Bose–Bose mixture on the two-leg ladder at filling 1/2 + 1/2

Each site of the infinite two-leg ladder holds any number of bosons a and b, with n = n_a + n_b. A site has 2 leg bonds and 1 rung bond.
H = −Σ_leg K_ij − Σ_rung K_ij + Σ u_i, with K_ij = a_i†a_j + ¼b_i†b_j + h.c. and u = 3n_a(n_a − 1) + 3n_b(n_b − 1) + 12n_a n_b.
Bound e, the lowest energy per site at mean density ⟨n_a⟩ = 1/2 and ⟨n_b⟩ = 1/2.

Bounds and percentage ranges are rounded outwards (lower ends down, upper ends up). Gaps and other percentages come from the printed numbers.

Anderson's bound writes H as a sum of overlapping cluster Hamiltonians h, each at least its lowest level. A chemical potential handles the density: replacing u by v = u + 0.71n_a − 0.97n_b shifts e by −0.13. Each h conserves N = Σ n, so small N can be diagonalized (levels at or near the minimum are rounded down, to certified floors). For the tail of large N, h is bounded by a sum of one-site floors, since K_ij ≤ κ_i + κ_j with κ = n_a + ¼n_b, and minimizing over the composition gives u ≥ 3n² − 3n. Of the coefficients of n_a and n_b, the lower is used for n.
A leg bond has h = −K₁₂ + (1/3)(v₁ + v₂). On |a, b⟩, |ab, 0⟩ (symmetrized) it is [−13/150, −5/4; −5/4, 587/150]. For N = 0…2 the lowest levels, with their (N_a, N_b), are 0, −0.763 (1, 0), −0.7648 (0, 2). For whole n the floor is n² − (529/300)n ≥ n − 529/300 on each end, so h ≥ N − 529/150, which is at least −0.5267 from N = 3 on.
A rung bond has the same h as a leg bond.
So e ≥ 0.13 − 0.7648 + 1/2 × (−0.7648) ≥ −1.018.

For the star of bonds around a site, let h be 0.66u − 0.96n_a − 1.75n_b at the centre, plus the mean of 0.23u − 0.01n_a − 0.41n_b − K over its 2 leg neighbours, plus 0.11u − 0.01n_a − 0.2n_b − 0.5K for its rung neighbour. For N = 0…8 the lowest levels, with their (N_a, N_b), are 0, −1.78 (0, 1), −2.043 (0, 2), −2.336 (3, 0), −2.4454 (0, 4), −2.32 (5, 0), −1.973 (6, 0), −1.413 (7, 0), −0.634 (8, 0). For whole n the floor is 1.98n² − 4.44n ≥ n − 3.46 on the centre, 0.345n² − 0.85n ≥ n − 2.445 on each of 2 tips and 0.33n² − 0.84n ≥ n − 2.55 on one tip, so h ≥ N − 10.9, which is at least −1.9 from N = 9 on. The stars add up to H with u replaced by u − 0.98n_a − 2.36n_b, so e ≥ 1.67 − 2.4454 ≥ −0.776.

Trial states bound e from above. The best Gutzwiller product of one-site states that was found without phase separation has probabilities P(0), P(1), … ≈ 0.156, 0.703, 0.136, 0.005, <0.001, … with |⟨a⟩| = 0.81 and |⟨b⟩| < 0.01 on 1 of 2 sites, and <0.001, 0.990, 0.010, <0.001, … with |⟨a⟩| = 0.10 and |⟨b⟩| < 0.01 on 1 of 2 sites. From its unrounded amplitudes, on-site energy 0.511 and hopping −0.752 give e ≤ −0.241. Products of clusters of 2 sites, holding all the rung bonds, give −0.257. Matrix-product states of bond dimension 2, 4 and 8 give −0.323, −0.374 and −0.389. Separating the species, each at density 1, in a matrix-product state, gives 1/2 × (−1.280) + 1/2 × (−0.064), or e ≤ −0.672.

In the table, a cluster's bonds first have equal weights within a class, each with its share of its ends. Then each u, n_a, n_b and bond gets its own weight. The chemical potential is optimized for every entry. Sectors up to the listed N (lower for a row's smaller clusters) are certified one by one, on symmetric states, which hold the lowest level by Perron–Frobenius. Gaps from the reweighted bounds to −0.672 are relative to T = 1.28, the size of the hopping energy in the phase-separated state.
clusters | sites | N ≤ | states in the largest sector | e ≥ (equal) | e ≥ (reweighted) | gap | seconds
bonds | 2, 2 | 18 | 50 | −1.016 | −1.016 | 27% | 2
pairs of adjacent bonds of one class + rung bonds | 3, 2 | 6 | 52 | −0.949 | −0.905 | 18% | 0.3
stars | 4 | 8 | 653 | −0.788 | −0.776 | 8.1% | 1
4-rings | 4 | 8 | 313 | −0.809 | −0.809 | 11% | 0.5

Once averaged over the lattice's symmetries, a state has the same ⟨n⟩, ⟨u⟩ and ⟨K⟩ throughout each class, and reweighting exploits that. The optimum of the equally weighted stars has these uncertified averages:
part | averages | its best share of the class's u or K
α: 1 site of degree 3 | ⟨n⟩ = 1.00, ⟨u⟩ = 0.64 | 0.66
β: 2 sites of degree 1 | ⟨n⟩ = 1.00, ⟨u⟩ = 0.48 | 0.23
γ: 1 site of degree 1 | ⟨n⟩ = 1.00, ⟨u⟩ = 0.48 | 0.11
2 leg bonds α–β | ⟨K⟩ = 0.90 | 1.00
1 rung bond α–γ | ⟨K⟩ = 0.90 | 1.00
After reweighting, ⟨u⟩ = 0.57 on sites, ⟨K⟩ = 0.90 on leg bonds and ⟨K⟩ = 0.90 on rung bonds. Leaving the weights of n or of u unoptimized gives −0.781 or −0.788. With all weights free, also making equivalent sites agree on every P(n) up to n = 4 gives −0.775. At the reweighted optimum (−0.776) the 4-site cluster has N = 4. Thus −0.775 ≤ e ≤ −0.672, and the Gutzwiller bound is too high by 33% to 42% of T.

With the hopping scaled by s, using reweighted stars:
s | e ≥ | Gutzwiller e ≤
1/4 | −0.043 | 0.000
1/2 | −0.198 | 0.000
3/4 | −0.458 | −0.077
5/4 | −1.126 | −0.446
3/2 | −1.497 | −0.701
2 | −2.283 | −1.340
As e is concave in s, the true hopping energy at s = 1 is at least (−2.283 + 0.672)/1 = −1.611 and at most (−0.672 + 0.198)/0.5 = −0.948.